Two-dimensional He⁺ in a strip of width 6 and in an electric field of 0.5, odd in x: a lower bound from the local energy, built term by term

An electron moves in the xz plane at distance r from a nucleus of charge 2 fixed at the origin. An electric field of 0.5 is parallel to z. A hard wall confines it to −3 ≤ z ≤ 3. E is the lowest level that is odd in x. In atomic units
  H = −∇²/2 + V, with V = z/2 − 2/r.
A large variational calculation gives E ≈ −1.083269 (computed). The task is to prove a lower bound without a basis set.

The configurations are |z| ≤ r with −3 ≤ z ≤ 3. The lowest state is unique and has no nodes beyond those that its symmetry forces, so it is χ times a function of r and z, where χ = x. As ∇²χ = 0, ∇²(χf) = χΔf, where Δf = ∇²f + 2∇χ·∇f/χ. Then
  |∇r|² = 1, |∇z|² = 1, ∇r·∇z = z/r, Δr = 3/r, Δz = 0.

The local energy of φ = χ exp(−S) is
  W = Hφ/φ = V + ΔS/2 − |∇S|²/2.
For any state ψ of this form, integration by parts gives ⟨ψ|H − W|ψ⟩ = ∫|∇ψ − ψ∇φ/φ|²/2 ≥ 0, so E ≥ inf W (Barta's inequality). Here S must be finite inside the region. It may have cusps, but no kink across a line, which would add a delta function to W. W is concave in the coefficients of S, so optimizing them is a convex problem with one constraint for each configuration, and only a few constraints are active. Adding a multiple of f to S changes W at the rate Δf/2 − ∇S·∇f. It can raise the best bound by at most its coefficient times the sum of these rates, weighted by the active constraints' Lagrange multipliers. Limits are for ε → 0⁺. Where W diverges, the constraint is that its leading coefficient is not negative, and the rates are those of that coefficient. The rates use the printed coefficients. Multipliers and optimized values are only computed. The multipliers add up to 1, apart from those where W diverges, and negligible ones are left out. “Proved” means that W ≥ the bound, with its denominators cleared, was verified rigorously for all configurations by Bernstein subdivision. Proved bounds are rounded down, and the gaps and their percentages come from the bounds and E as printed.

Start with S = αr + βz + γ ln(3 + z) + δ ln(3 − z), for which
  W = (3α − 4)/(2r) − α²/2 + z/2 − γ/(2(3 + z)²) − δ/(2(3 − z)²) − (β + γ/(3 + z) − δ/(3 − z))²/2 − αz(β + γ/(3 + z) − δ/(3 − z))/r.
With δ = 0, γ = −0.6, β = 0.76 and α = 1.34, E ≥ −1.66 is proved, which leaves a gap of 0.58 to the computed E.
At the optimum, the active constraints are:
  (1) r = 1/ε + 1.85, z = −1.85 (far away, at 90° to +z): multiplier 0.52
  (2) r = 2.5, z = −2.5 (along −z): multiplier 0.28
  (3) r = 0.21, z = 0.21 (along +z): multiplier 0.2
  (4) r = 3, z = 3 − ε (at the wall, along +z): ε²W → −δ²/2 − δ/2, multiplier 0.08
Constraint (1) lies on r = 1/ε − z, where
  W → −α²/2 + z/2 − γ/(2(3 + z)²) − δ/(2(3 − z)²) − (β + γ/(3 + z) − δ/(3 − z))²/2.

Each new term comes from a scan of simple ones, with constants sized from the variational wave function. Every candidate in turn is added, with all the coefficients roughly optimized, and one is picked by how much of the gap it closes, with a penalty for a long Δf. The other candidates shown are sampled afterwards, favouring those that gain, but leaving out any that beat it or nearly tie. Pairs of the candidates shown are tried too, though some may be skipped. A pair is kept only if it looks clearly better than those tried that include the term picked and have no tiny coefficient. The search also tries dropping a term that it added earlier, or changing any constant in it. These tries are reported only when they are adopted.

Round 1. About 55 candidates are tried for a term ηf, including these:
  f = ln(3 + r − z), Δf = 3/(r(3 + r − z)) − 2/(3 + r − z)² + 2z/(r(3 + r − z)²).
  f = ln(10 + r − z), Δf = 3/(r(10 + r − z)) − 2/(10 + r − z)² + 2z/(r(10 + r − z)²).
  f = z/(0.5 + r), Δf = 2z/(0.5 + r)³ − 5z/(r(0.5 + r)²).
  f = 1/(3 + r − z), Δf = −3/(r(3 + r − z)²) + 4/(3 + r − z)³ − 4z/(r(3 + r − z)³).
With all the coefficients optimized again:
  f | rates at (1), (2), (3), (4) | weighted sum | best η | bound
  ln(3 + r − z) | 0, −0.40, 2.4, 0 | 0.37 | 3.0 | −1.19
  ln(10 + r − z) | 0, −0.21, 0.71, 0 | 0.083 | 9.8 | −1.32
  z/(0.5 + r) | 0, 0.28, −6.3, 0 | −1.2 | −0.13 | −1.58
  1/(3 + r − z) | 0, 0.054, −0.79, 0 | −0.14 | −6.8 | −1.20
Keep ln(3 + r − z), so that S = αr + βz + γ ln(3 + z) + δ ln(3 − z) + η ln(3 + r − z).
With η = 3, δ = 0, γ = −1, β = 1.63 and α = 0.56, E ≥ −1.191 is proved, which leaves a gap of 0.11.
At the optimum, the active constraints are:
  (1) r = 1.95, z = −1.95 (along −z): multiplier 0.54
  (2) r = 1.03, z = 0.26 (at 75° to +z): multiplier 0.46
  (3) r = 3, z = 3 − ε (at the wall, along +z): ε²W → −δ²/2 − δ/2, multiplier 0.048
  (4) r = 3, z = ε − 3 (at the wall, along −z): ε²W → −γ²/2 − γ/2, multiplier 0.016
Constraint (1) lies on r = −z, where
  W = (4 − 3α)/(2z) + z/2 − γ/(2(3 + z)²) − 3η/(2z(3 − 2z)) − 2η/(3 − 2z)² − δ/(2(3 − z)²) − (α − β − γ/(3 + z) + 2η/(3 − 2z) + δ/(3 − z))²/2.

Round 2. About 50 candidates are tried for a term ζf, including these:
  f = z⁴/(0.5 + r), Δf = 12z²/(0.5 + r) − 11z⁴/(r(0.5 + r)²) + 2z⁴/(0.5 + r)³.
  f = ln(0.3 + r + z), Δf = 3/(r(0.3 + r + z)) − 2/(0.3 + r + z)² − 2z/(r(0.3 + r + z)²).
  f = ln(10 + r² − z²), Δf = 6/(10 + r² − z²) − 4r²/(10 + r² − z²)² + 4z²/(10 + r² − z²)².
  f = ln(10 + r²), Δf = 8/(10 + r²) − 4r²/(10 + r²)².
  f = z³/(0.5 + r), Δf = 6z/(0.5 + r) − 9z³/(r(0.5 + r)²) + 2z³/(0.5 + r)³.
  f = ln(1 + r − z), Δf = 3/(r(1 + r − z)) − 2/(1 + r − z)² + 2z/(r(1 + r − z)²).
With all the coefficients optimized again:
  f | rates at (1), (2), (3), (4) | weighted sum | best ζ | bound
  z⁴/(0.5 + r) | −3.8, 0.22, 0, 0 | −2.0 | −0.0082 | −1.175
  ln(0.3 + r + z) | 2.6, −1.1, 0, 0 | 0.90 | 0.025 | −1.177
  ln(10 + r² − z²) | 0.3, 0.019, 0, 0 | 0.17 | 0.33 | −1.150
  ln(10 + r²) | 0.037, 0.067, 0, 0 | 0.051 | 0.66 | −1.160
  z³/(0.5 + r) | 2.5, 0.38, 0, 0 | 1.5 | 0.022 | −1.160
  ln(1 + r − z) | −0.23, 0.23, 0, 0 | −0.018 | −0.13 | −1.188
Keep ln(10 + r² − z²), so that S = αr + βz + γ ln(3 + z) + δ ln(3 − z) + η ln(3 + r − z) + ζ ln(10 + r² − z²).
With ζ = 0.33, η = 2.7, δ = −0.4, γ = −1, β = 1.41 and α = 0.53, E ≥ −1.153 is proved, which leaves a gap of 0.070.
At the optimum, the active constraints are:
  (1) r = 2.83, z = −1.57 (at 124° to +z): multiplier 0.607
  (2) r = 0.78, z = 0.07 (at 85° to +z): multiplier 0.25
  (3) r = 2.03, z = −2.03 (along −z): multiplier 0.14
  (4) r = 2.6, z = 2.6 (along +z): multiplier 0.003
  (5) r = 3, z = ε − 3 (at the wall, along −z): ε²W → −γ²/2 − γ/2, multiplier 0.27
Constraint (4) lies on r = z, where
  W = (3α + η − 4)/(2z) + 3ζ/10 + z/2 − γ/(2(3 + z)²) − δ/(2(3 − z)²) − (α + β + γ/(3 + z) − δ/(3 − z))²/2.

Round 3. About 50 candidates are tried for a term κf, including these:
  f = z²/(5 + r), Δf = 2/(5 + r) − 7z²/(r(5 + r)²) + 2z²/(5 + r)³.
  f = ln(1 + r² − z²), Δf = 6/(1 + r² − z²) − 4r²/(1 + r² − z²)² + 4z²/(1 + r² − z²)².
  f = r² − z², Δf = 6. It makes ε²W → −2κ² at r = 1/ε, z = 0, so κ = 0.
  f = z³/(5 + r)², Δf = 6z/(5 + r)² − 18z³/(r(5 + r)³) + 6z³/(5 + r)⁴.
  f = ln(3 + r + z), Δf = 3/(r(3 + r + z)) − 2/(3 + r + z)² − 2z/(r(3 + r + z)²).
  f = z³, Δf = 6z.
With all the coefficients optimized again:
  f | rates at (1), (2), (3), (4), (5) | weighted sum | best κ | bound
  z²/(5 + r) | 0.087, 0.16, −0.40, −1.6, 0 | 0.032 | 0.37 | −1.141
  ln(1 + r² − z²) | −0.41, 0.14, 3, 3, 0 | 0.22 | no gain (meaning under about 1% of what is left to gain)
  z³/(5 + r)² | −0.059, 0.0060, 0.14, −0.74, 0 | −0.017 | −0.65 | −1.145
  ln(3 + r + z) | −0.058, −0.082, 0.25, −0.63, 0 | −0.023 | −0.17 | −1.148
  z³ | −4.2, 0.20, 4.2, −48, 0 | −2.1 | −0.012 | −1.135
Keep z³, so that S = αr + βz + γ ln(3 + z) + δ ln(3 − z) + η ln(3 + r − z) + ζ ln(10 + r² − z²) + κz³.
With κ = −0.012, ζ = 0.72, η = 3.2, δ = −0.67, γ = −1, β = 1.4 and α = 0.37, E ≥ −1.138 is proved, which leaves a gap of 0.055.
At the optimum, the active constraints are:
  (1) r = 0.87, z = −0.09 (at 96° to +z): multiplier 0.477
  (2) r = 2.97, z = −1.46 (at 119° to +z): multiplier 0.41
  (3) r = 2.38, z = −2.38 (along −z): multiplier 0.11
  (4) r = 2.7, z = 2.7 (along +z): multiplier 0.003
  (5) r = 3, z = ε − 3 (at the wall, along −z): ε²W → −γ²/2 − γ/2, multiplier 0.09

Round 4. About 50 candidates are tried for a term νf, including these:
  f = z²/(2 + r)², Δf = 2/(2 + r)² − 14z²/(r(2 + r)³) + 6z²/(2 + r)⁴.
  f = z³/(5 + r), Δf = 6z/(5 + r) − 9z³/(r(5 + r)²) + 2z³/(5 + r)³.
  f = z⁴/(0.5 + r).
  f = rz, Δf = 5z/r. It makes ε²W → −ν²/2 at r = 1/ε, z = 0, so ν = 0.
  f = z²/r, Δf = 2/r − 5z²/r³.
  f = z⁴/(0.5 + r)², Δf = 12z²/(0.5 + r)² − 22z⁴/(r(0.5 + r)³) + 6z⁴/(0.5 + r)⁴.
  f = r² − z². It makes ε²W → −2ν² at r = 1/ε, z = 0, so ν = 0.
The rates are left out, because not all their weighted sums are reliable.
With all the coefficients optimized again:
  f | best ν | bound
  z²/(2 + r)² | 0.18 | −1.130
  z³/(5 + r) | 0.45 | −1.126
  z⁴/(0.5 + r) | −0.0055 | −1.133
  z²/r | 0.0075 | −1.133
  z⁴/(0.5 + r)² | −0.024 | −1.132
Keep z³/(5 + r), so that S = αr + βz + γ ln(3 + z) + δ ln(3 − z) + η ln(3 + r − z) + ζ ln(10 + r² − z²) + κz³ + νz³/(5 + r).
With ν = 0.45, κ = −0.06, ζ = 0.2, η = 2.7, δ = −0.4, γ = −0.984, β = 1.39 and α = 0.586, E ≥ −1.127 is proved, which leaves a gap of 0.044.
At the optimum, the active constraints are:
  (1) r = 2.59, z = −1.57 (at 127° to +z): multiplier 0.4855
  (2) r = 0.9, z = −0.06 (at 94° to +z): multiplier 0.47
  (3) r = 2.6, z = −2.6 (along −z): multiplier 0.04
  (4) r = 2.6, z = 2.6 (along +z): multiplier 0.004
  (5) r = 1/ε + 2.9, z = −2.9 (far away, at 90° to +z): multiplier 0.0005

Round 5. About 45 candidates are tried for a term τf, including these:
  f = z²/(5 + r)², Δf = 2/(5 + r)² − 14z²/(r(5 + r)³) + 6z²/(5 + r)⁴.
  f = ln(3 + r + z).
  f = r²/(2 + r), Δf = 8/(2 + r) − 7r/(2 + r)² + 2r²/(2 + r)³.
  f = z/(5 + r), Δf = 2z/(5 + r)³ − 5z/(r(5 + r)²).
  f = r²/(5 + r), Δf = 8/(5 + r) − 7r/(5 + r)² + 2r²/(5 + r)³.
With all the coefficients optimized again:
  f | rates at (1), (2), (3), (4), (5) | weighted sum | best τ | bound
  z²/(5 + r)² | 0.0027, 0.030, −0.16, −0.17, 0 | 0.0083 | 1.9 | −1.1134
  ln(3 + r + z) | −0.029, −0.069, 0.19, −0.61, 0 | −0.041 | −0.49 | −1.1119
  r²/(2 + r) | −0.13, 0.37, −1.4, −1.6, −0.59 | 0.048 | 0.31 | −1.1153
  z/(5 + r) | 0.027, −0.069, 0.24, −0.27, 0 | −0.011 | −1.7 | −1.1124
  r²/(5 + r) | −0.064, 0.23, −0.97, −1.1, −0.59 | 0.034 | 0.40 | −1.1161
Keep ln(3 + r + z), so that S = αr + βz + γ ln(3 + z) + δ ln(3 − z) + η ln(3 + r − z) + ζ ln(10 + r² − z²) + κz³ + νz³/(5 + r) + τ ln(3 + r + z).
With τ = −0.5, ν = 0.5, κ = −0.067, ζ = 0.14, η = 2.6, δ = 0, γ = −0.98, β = 1.624 and α = 0.742, E ≥ −1.113 is proved, which leaves a gap of 0.030.

So far, S = 0.742r + 1.624z − 0.98 ln(3 + z) + 2.6 ln(3 + r − z) + 0.14 ln(10 + r² − z²) − 0.067z³ + 0.5z³/(5 + r) − 0.5 ln(3 + r + z)
gives E ≥ −1.113. The gap is 5.2% of the first one. Optimized, all the terms give −1.112, and leaving out one that was added earlier would give:
  without ln(3 + r − z): −1.45
  without ln(10 + r² − z²): −1.119
  without z³: −1.138
  without z³/(5 + r): −1.133

The search went further. Those steps are left out, as each gained little or was not proved, but they did lead to a better bound. The best one proved is E ≥ −1.111, which leaves a gap of 0.028, and comes from
  S = 0.503r + 1.5715z − 0.998 ln(3 + z) − 0.44 ln(3 − z) + 3.7 ln(3 + r − z) + 0.37 ln(10 + r² − z²) − 0.054z³ + 0.36z³/(5 + r) − 0.3 ln(3 + r + z) − 0.3 ln(1 + r − z).